Does a sum of classical squares stay positive?

(a) On the line, with [x, p] = i, let H be the Weyl-ordered operator with the symbol h = (2x² + p² − 3)² + (1/2)x². Prove or refute the claim H ≥ 0, and enclose E₀, the infimum of ⟨H⟩.
(b) As in (a), with h = (3x² + p² − 3)² + (1/2)x².
(c) As in (a), with h = (4x² + p² − 3)² + (1/2)x².

Bounds are rounded outwards (lower ones down, upper ones up). Gaps and percentages come from the rounded numbers as printed.

(a) Expanded, h = 4x⁴ + 4x²p² + p⁴ − 23x²/2 − 6p² + 9. Weyl ordering turns x²p² into px²p − 1/2. So H = p⁴ + 4px²p − 6p² + 4x⁴ − (23/2)x² + 7.

H is real, so take ψ real. Products are reduced by parts: ∫fψψ′ = −½∫f′ψ², ∫fψ′ψ″ = −½∫f′ψ′² and ∫fψψ″ = ∫(½f″ψ² − fψ′²).

The squares
  ‖ψ″ − 2x²ψ + 3ψ‖² = ⟨p⁴ + 4px²p − 6p² + 4x⁴ − 12x² + 5⟩
  (1/2)‖xψ‖² = ⟨(1/2)x²⟩
add up to ⟨H − 2⟩, so E₀ ≥ 2.

Mixing xψ′ into the squares does better:
  ‖ψ″ + (17/10)x²ψ + (131/50)xψ′ + (169/100)ψ‖² = ⟨p⁴ + (8661/2500)px²p − 6p² + (289/100)x⁴ − (952/125)x² + 18283/10000⟩
  (111/100)‖x²ψ + (383/555)xψ′ − (803/1110)ψ‖² = ⟨(146689/277500)px²p + (111/100)x⁴ − (488/125)x² + 419969/370000⟩
  (97/13875)‖xψ′ + (88/97)ψ‖² = ⟨(97/13875)px²p − 264/448625⟩
  (1/50)‖xψ‖² = ⟨(1/50)x²⟩
These add up to ⟨H − 97903/24250⟩, so E₀ ≥ 97903/24250 > 4.037.

The state e^(−x²) has ⟨p⁴⟩ = 3, ⟨px²p⟩ = 3/4, ⟨p²⟩ = 1, ⟨x⁴⟩ = 3/16 and ⟨x²⟩ = 1/4, so E₀ ≤ 3 + 3 − 6 + 3/4 − 23/8 + 7 = 39/8 = 4.875.

So 4.037 ≤ E₀ ≤ 4.875, a gap of 21% of |E₀|. Numerically (uncertified) E₀ ≈ 4.0705. On the same scale the lower bounds 2.000 and 4.037 miss it by 51% and 0.82%, and the upper by 20%. The claim holds here. It can fail: the symbol x²p² gives px²p − 1/2, whose infimum is −1/4.

(b) Expanded, h = 9x⁴ + 6x²p² + p⁴ − 35x²/2 − 6p² + 9. So H = p⁴ + 6px²p − 6p² + 9x⁴ − (35/2)x² + 6.

The squares
  ‖ψ″ − 3x²ψ + 3ψ‖² = ⟨p⁴ + 6px²p − 6p² + 9x⁴ − 18x² + 3⟩
  (1/2)‖xψ‖² = ⟨(1/2)x²⟩
add up to ⟨H − 3⟩, so E₀ ≥ 3.

Mixing xψ′ into the squares does better:
  ‖ψ″ + (19/8)x²ψ + (25/8)xψ′ + (7/4)ψ‖² = ⟨p⁴ + (321/64)px²p − (53/8)p² + (361/64)x⁴ − (893/64)x² + 75/32⟩
  (215/64)‖x²ψ + (109/215)xψ′ − (2/215)ψ‖² = ⟨(11881/13760)px²p + (215/64)x⁴ − (331/64)x² + 111/6880⟩
  (26/215)‖xψ′ + (81/208)ψ‖² = ⟨(26/215)px²p − 10287/357760⟩
  (5/8)‖ψ′ + (8/5)xψ‖² = ⟨(5/8)p² + (8/5)x² − 1⟩
  (1/40)‖xψ‖² = ⟨(1/40)x²⟩
These add up to ⟨H − 7769/1664⟩, so E₀ ≥ 7769/1664 > 4.668.

The state e^(−5x²/6) has ⟨p⁴⟩ = 25/12, ⟨px²p⟩ = 3/4, ⟨p²⟩ = 5/6, ⟨x⁴⟩ = 27/100 and ⟨x²⟩ = 3/10, so E₀ ≤ 25/12 + 9/2 − 5 + 243/100 − 21/4 + 6 = 1429/300 < 4.764.

So 4.668 ≤ E₀ ≤ 4.764, a gap of 2.0% of |E₀|. Numerically (uncertified) E₀ ≈ 4.7507. On the same scale the lower bounds 3.000 and 4.668 miss it by 37% and 1.7%, and the upper by 0.28%. The claim holds here.

(c) Expanded, h = 16x⁴ + 8x²p² + p⁴ − 47x²/2 − 6p² + 9. So H = p⁴ + 8px²p − 6p² + 16x⁴ − (47/2)x² + 5.

The squares
  ‖ψ″ − 4x²ψ + 3ψ‖² = ⟨p⁴ + 8px²p − 6p² + 16x⁴ − 24x² + 1⟩
  (1/2)‖xψ‖² = ⟨(1/2)x²⟩
add up to ⟨H − 4⟩, so E₀ ≥ 4.

Mixing xψ′ into the squares does better:
  ‖ψ″ + (3/4)x²ψ + (19/8)xψ′ + 2ψ‖² = ⟨p⁴ + (265/64)px²p − (51/8)p² + (9/16)x⁴ − (75/32)x² + 3/4⟩
  (247/16)‖x²ψ + (245/494)xψ′‖² = ⟨(60025/15808)px²p + (247/16)x⁴ − (735/32)x²⟩
  (123/1976)‖xψ′ + (247/246)ψ‖² = ⟨(123/1976)px²p + 1/3936⟩
  (3/8)‖ψ′ + (13/6)xψ‖² = ⟨(3/8)p² + (169/96)x² − 13/16⟩
  (5/96)‖xψ‖² = ⟨(5/96)x²⟩
These add up to ⟨H − 19925/3936⟩, so E₀ ≥ 19925/3936 > 5.062.

The state e^(−x²) has ⟨p⁴⟩ = 3, ⟨px²p⟩ = 3/4, ⟨p²⟩ = 1, ⟨x⁴⟩ = 3/16 and ⟨x²⟩ = 1/4, so E₀ ≤ 3 + 6 − 6 + 3 − 47/8 + 5 = 41/8 = 5.125.

So 5.062 ≤ E₀ ≤ 5.125, a gap of 1.2% of |E₀|. Numerically (uncertified) E₀ ≈ 5.1244. On the same scale the lower bounds 4.000 and 5.062 miss it by 22% and 1.2%, and the upper by 0.012%. The claim holds here.